A sum of squares for a compass model in a field on an infinite chain of period three

Each site has a spin ½ with Pauli matrices X, Y, Z, and a string is a product of these. H is the sum of h over all shifts of the site numbers by multiples of 3. Enclose the ground-state energy per cell, e₀, for
  (a) h = 3X₁X₂ + 2Z₂Z₃ + 3Y₃Y₄ − X₁ − X₂ − 2X₃
  (b) h = −X₁X₂ − 3Z₂Z₃ − 2Y₃Y₄ − Y₁ − 2Y₂ − Y₃

Bounds are rounded outwards (lower ones down, upper ones up). Unless stated otherwise, percentages come from the rounded numbers as printed.

(a) Giving each term its own lowest eigenvalue, e₀ ≥ −12. The aim is to write the energy as a constant plus squares A†A, whose means cannot be negative. H is unchanged by shifts. Average the ground state over them, and write ≃ between operators that then have equal means. In A†A, two strings with real coefficients leave a cross term only if they commute, and a relative factor i reverses that. Take
  A₁ = 6 + 8X₁X₂ − 3X₁ − 4X₂ + 6iZ₂Y₃ + iZ₂X₃Y₄
    A₁†A₁ = 162 + 120X₁X₂ − 100X₁ − 96X₂ + 96X₁Y₂Y₃ + 16X₁Y₂X₃Y₄ − 48Y₂Y₃ − 8Y₂X₃Y₄
  A₂ = 6 + 8Y₃Y₄ + X₅ + iY₂Z₃ − 2iX₁Y₂Z₃ − 8iY₃Z₄X₅
    A₂†A₂ = 170 + 96Y₃Y₄ + 12X₅ + 16Y₃Y₄X₅ − 16Y₂X₃Y₄ + 32X₁Y₂X₃Y₄ + 128X₄X₅ − 4X₁ ≃ 170 + 96Y₃Y₄ + 12X₂ + 16Y₃Y₄X₅ − 16Y₂X₃Y₄ + 32X₁Y₂X₃Y₄ + 128X₁X₂ − 4X₁
  A₃ = 7 + 8X₄X₅ − 2X₄ − 2X₅ + 4iY₃Z₄X₅
    A₃†A₃ = 137 + 120X₄X₅ − 60X₄ − 60X₅ + 64Y₃Y₄ − 16Y₃Y₄X₅ ≃ 137 + 120X₁X₂ − 60X₁ − 60X₂ + 64Y₃Y₄ − 16Y₃Y₄X₅
  A₄ = 6Z₂ + 10Z₃ − iY₂ − 6iY₃ + 2iX₁Y₂ − 5iX₃Y₄
    A₄†A₄ = 202 + 120Z₂Z₃ − 12X₂ + 24X₁X₂ − 120X₃ + 100Y₃Y₄ + 12Y₂Y₃ − 4X₁ + 10Y₂X₃Y₄ − 24X₁Y₂Y₃ − 20X₁Y₂X₃Y₄
Let W = A₁†A₁ + 2A₂†A₂ + 2A₃†A₃ + 4A₄†A₄, and compare it with the energy term by term:
operator | coefficient in W | in 240h
X₁X₂ | 120 + 2·128 + 2·120 + 4·24 = 712 | 720
Z₂Z₃ | 4·120 = 480 | 480
Y₃Y₄ | 2·96 + 2·64 + 4·100 = 720 | 720
X₁ | −100 + 2·(−4) + 2·(−60) + 4·(−4) = −244 | −240
X₂ | −96 + 2·12 + 2·(−60) + 4·(−12) = −240 | −240
X₃ | 4·(−120) = −480 | −480
X₁Y₂Y₃ | 96 + 4·(−24) = 0 | 0
X₁Y₂X₃Y₄ | 16 + 2·32 + 4·(−20) = 0 | 0
Y₂Y₃ | −48 + 4·12 = 0 | 0
Y₂X₃Y₄ | −8 + 2·(−16) + 4·10 = 0 | 0
Y₃Y₄X₅ | 2·16 + 2·(−16) = 0 | 0
1 | 162 + 2·170 + 2·137 + 4·202 = 1584 | 0
So 240h ≃ W − 1584 + 8X₁X₂ + 4X₁. As ⟨W⟩ ≥ 0 and no string's mean exceeds 1 in size, e₀ ≥ (−1584 − 8 − 4)/240 = −6.65.

For an upper bound, start from the uniform mixture with X₁ = X₃ = 1, X₁X₂ = −1, repeated every three sites. With c = cos θ and s = sin θ, U = exp(iθG/2) has U†PU = cP + i·sPG if P anticommutes with G. Apply U, with all its repeats, in turn for
  G = Y₃Z₄, c₁ = 15/17, s₁ = 8/17
  G = Z₂Y₃, c₂ = 15/17, s₂ = −8/17
Only products of the fixed strings have nonzero means in the starting state, so ⟨X₁X₂⟩ = −c₁c₂ = −225/289, ⟨Z₂Z₃⟩ = c₁s₂ = −120/289, ⟨Y₃Y₄⟩ = −s₁ = −8/17, ⟨X₁⟩ = c₁ = 15/17, ⟨X₂⟩ = −c₂ = −15/17, ⟨X₃⟩ = c₁c₂ = 225/289. This gives ⟨h⟩ = 3·(−225/289) + 2·(−120/289) + 3·(−8/17) − 15/17 + 15/17 − 2·(225/289) = −1773/289 ≤ −6.1349.

Hence −6.65 ≤ e₀ ≤ −6.1349, a gap of 8.4% of the trial energy's depth below the spectrum's mean (at 0). A ring of 12 sites gives −6.325 (uncertified). Of the unrounded lower bound's slack in that ring, in shares rounded to add up, the squares in turn hold 31%, 40%, 16%, 9%, and the leftover terms 4%.

(b) Term by term, e₀ ≥ −10. Average as before. Take
  A₁ = 4 − X₁X₂ − 4Y₁
    A₁² = 33 − 8X₁X₂ − 32Y₁
  A₂ = 10 − 5Z₂Z₃ − 6Y₃Y₄ − 3Y₃
    A₂² = 170 − 100Z₂Z₃ − 120Y₃Y₄ − 60Y₃ + 36Y₄ ≃ 170 − 100Z₂Z₃ − 120Y₃Y₄ − 60Y₃ + 36Y₁
  A₃ = X₁ − 4X₂ + 3iZ₂ − 2iY₂Z₃
    A₃†A₃ = 30 − 8X₁X₂ − 24Y₂ − 16Z₂Z₃
Let W = 5A₁² + 2A₂² + 10A₃†A₃:
operator | in W | in 120h
X₁X₂ | 5·(−8) + 10·(−8) = −120 | −120
Z₂Z₃ | 2·(−100) + 10·(−16) = −360 | −360
Y₃Y₄ | 2·(−120) = −240 | −240
Y₁ | 5·(−32) + 2·36 = −88 | −120
Y₂ | 10·(−24) = −240 | −240
Y₃ | 2·(−60) = −120 | −120
1 | 5·33 + 2·170 + 10·30 = 805 | 0
So 120h ≃ W − 805 − 32Y₁. Thus e₀ ≥ (−805 − 32)/120 = −6.975.

For an upper bound, start from the state with Y₁ = Y₂ = Y₃ = 1, repeated every three sites. Apply U, with all its repeats, in turn for
  G = Z₂X₃, c₁ = 15/17, s₁ = −8/17
  G = X₁Z₂, c₂ = 40/41, s₂ = 9/41
Then ⟨X₁X₂⟩ = c₁s₂ = 135/697, ⟨Z₂Z₃⟩ = −s₁ = 8/17, ⟨Y₃Y₄⟩ = ⟨Y₂⟩ = c₁c₂ = 600/697, ⟨Y₁⟩ = c₂ = 40/41, ⟨Y₃⟩ = c₁ = 15/17. This gives ⟨h⟩ = −135/697 − 3·(8/17) − 2·(600/697) − 40/41 − 2·(600/697) − 15/17 = −4814/697 ≤ −6.9067.

Hence −6.975 ≤ e₀ ≤ −6.9067, a gap of 0.99% of the trial energy's depth below the spectrum's mean (at 0). A ring of 12 sites gives −6.923. The squares hold 11%, 43%, 36%, and the leftover terms 10%.